A sum of squares for a p-wave superconductor on a square

The c are fermion operators, and n = c†c. The number of particles is free. Enclose the lowest eigenvalue E₀ of
  (a) H = −n₁ − n₂ − n₃ − n₄ + (c₂c₁ + c₄c₁ + c₃c₂ + c₄c₃ − c†₁c₂ − c†₁c₄ − c†₂c₃ − c†₃c₄ + h.c.)
  (b) H = (c₂c₁ + c₄c₁ + c₃c₂ + c₄c₃ − c†₁c₂ − c†₁c₄ − c†₂c₃ − c†₃c₄ + h.c.)

Bounds are rounded outwards (lower ones down, upper ones up). Unless stated otherwise, percentages come from the rounded numbers as printed.

(a) The aim is to write the energy as a constant plus squares A†A, whose means cannot be negative. H is unchanged by complex conjugation. Average the ground state over the group that this generates, and write ≃ between operators that then have equal means. Then H ≃ −n₁ − n₂ − n₃ − n₄ + 2c₂c₁ + 2c₄c₁ + 2c₃c₂ + 2c₄c₃ − 2c†₁c₂ − 2c†₁c₄ − 2c†₂c₃ − 2c†₃c₄. Take
  A₁ = 2c₁ + 3c₃ − 3c₄ + 2c†₁ + 5c†₃ + 7c†₄
    A₁†A₁ = 78 − 16n₃ − 40n₄ + (4c₃c₁ + 20c₄c₁ + 36c₄c₃ − 4c†₁c₃ − 20c†₁c₄ − 44c†₃c₄ + h.c.) ≃ 78 − 16n₃ − 40n₄ + 8c₃c₁ + 40c₄c₁ + 72c₄c₃ − 8c†₁c₃ − 40c†₁c₄ − 88c†₃c₄
  A₂ = 3c₁ − 3c₂ − 2c₄ + 7c†₁ + 5c†₂ + 2c†₄
    A₂†A₂ = 78 − 40n₁ − 16n₂ + (36c₂c₁ + 20c₄c₁ + 4c₄c₂ − 44c†₁c₂ − 20c†₁c₄ − 4c†₂c₄ + h.c.) ≃ 78 − 40n₁ − 16n₂ + 72c₂c₁ + 40c₄c₁ + 8c₄c₂ − 88c†₁c₂ − 40c†₁c₄ − 8c†₂c₄
  A₃ = 4c₂ − 4c₃ − c†₁ + 8c†₂ + 8c†₃ − c†₄
    A₃†A₃ = 130 − n₁ − 48n₂ − 48n₃ − n₄ + (4c₂c₁ − 4c₃c₁ + 64c₃c₂ − 4c₄c₂ + 4c₄c₃ + 8c†₁c₂ + 8c†₁c₃ − c†₁c₄ − 80c†₂c₃ + 8c†₂c₄ + 8c†₃c₄ + h.c.) ≃ 130 − n₁ − 48n₂ − 48n₃ − n₄ + 8c₂c₁ − 8c₃c₁ + 128c₃c₂ − 8c₄c₂ + 8c₄c₃ + 16c†₁c₂ + 16c†₁c₃ − 2c†₁c₄ − 160c†₂c₃ + 16c†₂c₄ + 16c†₃c₄
Let W = 2A₁†A₁ + 2A₂†A₂ + A₃†A₃, and compare it with the energy term by term:
operator | coefficient in W | in 80H
c†₁c₂ | 2·(−88) + 16 = −160 | −160
c†₁c₄ | 2·(−40) + 2·(−40) − 2 = −162 | −160
c†₂c₃ | −160 | −160
c†₃c₄ | 2·(−88) + 16 = −160 | −160
c₂c₁ | 2·72 + 8 = 152 | 160
c₄c₁ | 2·40 + 2·40 = 160 | 160
c₃c₂ | 128 | 160
c₄c₃ | 2·72 + 8 = 152 | 160
n₁ | 2·(−40) − 1 = −81 | −80
n₂ | 2·(−16) − 48 = −80 | −80
n₃ | 2·(−16) − 48 = −80 | −80
n₄ | 2·(−40) − 1 = −81 | −80
c†₁c₃ | 2·(−8) + 16 = 0 | 0
c₃c₁ | 2·8 − 8 = 8 | 0
c†₂c₄ | 2·(−8) + 16 = 0 | 0
c₄c₂ | 2·8 − 8 = 8 | 0
1 | 2·78 + 2·78 + 130 = 442 | 0
So 80H ≃ W − 442 + n₁ + n₄ + 8c₂c₁ − 8c₃c₁ + 32c₃c₂ − 8c₄c₂ + 8c₄c₃ + 2c†₁c₄. As ⟨W⟩ ≥ 0 and products of n's have means in [0, 1] and the other terms in [−½, ½], E₀ ≥ (−442 − 4 − 4 − 16 − 4 − 4 − 1)/80 = −95/16 = −5.9375.

For an upper bound, take the state (unnormalized; a ket lists its sites' occupations, and its own creation operators stand in the order of those sites):
  2|0000⟩ − 2|1100⟩ − 2|1010⟩ − 3|1001⟩ − 3|0110⟩ − 2|0101⟩ − 2|0011⟩ + 6|1111⟩ on sites 1, 2, 3 and 4, with ⟨c†₁c₂⟩ = ⟨c†₃c₄⟩ = 6/37, ⟨c†₁c₄⟩ = −4/37, ⟨c†₂c₃⟩ = 4/37, ⟨c₂c₁⟩ = ⟨c₄c₃⟩ = −8/37, ⟨c₄c₁⟩ = ⟨c₃c₂⟩ = −12/37, ⟨n₁⟩ = ⟨n₂⟩ = ⟨n₃⟩ = ⟨n₄⟩ = 53/74
This gives −4·(6/37) − 2·(−4/37) − 2·(4/37) = −24/37 from the hopping, 4·(−8/37) + 4·(−12/37) = −80/37 from the pairing and −4·(53/74) = −106/37 from the site terms. So ⟨H⟩ = −210/37 ≤ −5.6756.

Hence −5.9375 ≤ E₀ ≤ −5.6756, a gap of 9.3% of the energy that the trial state gains by hopping and pairing (2.811). Numerically (uncertified) E₀ ≈ −5.6955, so the lower bound has 92% of the slack. Of the unrounded lower bound's slack in the ground state, in shares rounded to add up, the squares in turn hold 1%, under 1%, 3%, and the leftover terms 96%.

(b) Average as before. Then H ≃ 2c₂c₁ + 2c₄c₁ + 2c₃c₂ + 2c₄c₃ − 2c†₁c₂ − 2c†₁c₄ − 2c†₂c₃ − 2c†₃c₄. Take
  A₁ = c₁ + 2c₃ − 2c₄ + c†₁ + 2c†₃ + 2c†₄
    A₁†A₁ = 9 + (4c₄c₁ + 8c₄c₃ − 4c†₁c₄ − 8c†₃c₄ + h.c.) ≃ 9 + 8c₄c₁ + 16c₄c₃ − 8c†₁c₄ − 16c†₃c₄
  A₂ = 2c₁ − 2c₂ − c₄ + 2c†₁ + 2c†₂ + c†₄
    A₂†A₂ = 9 + (8c₂c₁ + 4c₄c₁ − 8c†₁c₂ − 4c†₁c₄ + h.c.) ≃ 9 + 16c₂c₁ + 8c₄c₁ − 16c†₁c₂ − 8c†₁c₄
  A₃ = c₂ − c₃ + c†₂ + c†₃
    A₃†A₃ = 2 + (2c₃c₂ − 2c†₂c₃ + h.c.) ≃ 2 + 4c₃c₂ − 4c†₂c₃
Let W = A₁†A₁ + A₂†A₂ + 4A₃†A₃:
operator | in W | in 8H
c†₁c₂ | −16 | −16
c†₁c₄ | −8 − 8 = −16 | −16
c†₂c₃ | 4·(−4) = −16 | −16
c†₃c₄ | −16 | −16
c₂c₁ | 16 | 16
c₄c₁ | 8 + 8 = 16 | 16
c₃c₂ | 4·4 = 16 | 16
c₄c₃ | 16 | 16
1 | 9 + 9 + 4·2 = 26 | 0
So 8H ≃ W − 26. As ⟨W⟩ ≥ 0, E₀ ≥ −13/4 = −3.25.

For an upper bound, take the state:
  3|1000⟩ + 2|0100⟩ + 2|0010⟩ + 3|0001⟩ − 3|1110⟩ − 2|1101⟩ − 2|1011⟩ − 3|0111⟩ on sites 1, 2, 3 and 4, with ⟨c†₁c₂⟩ = ⟨c†₃c₄⟩ = 3/13, ⟨c†₁c₄⟩ = 9/26, ⟨c†₂c₃⟩ = ⟨c₄c₁⟩ = 2/13, ⟨c₂c₁⟩ = ⟨c₄c₃⟩ = −3/13, ⟨c₃c₂⟩ = −9/26
This gives −4·(3/13) − 2·(9/26) − 2·(2/13) = −25/13 from the hopping and 4·(−3/13) + 2·(2/13) + 2·(−9/26) = −17/13 from the pairing. So ⟨H⟩ = −42/13 ≤ −3.2307.

Hence −3.25 ≤ E₀ ≤ −3.2307, a gap of 0.60% of the energy that the trial state gains by hopping and pairing (3.231). Numerically E₀ ≈ −3.2361, so the lower bound has 72% of the slack. The squares hold 50%, 50%, 0%.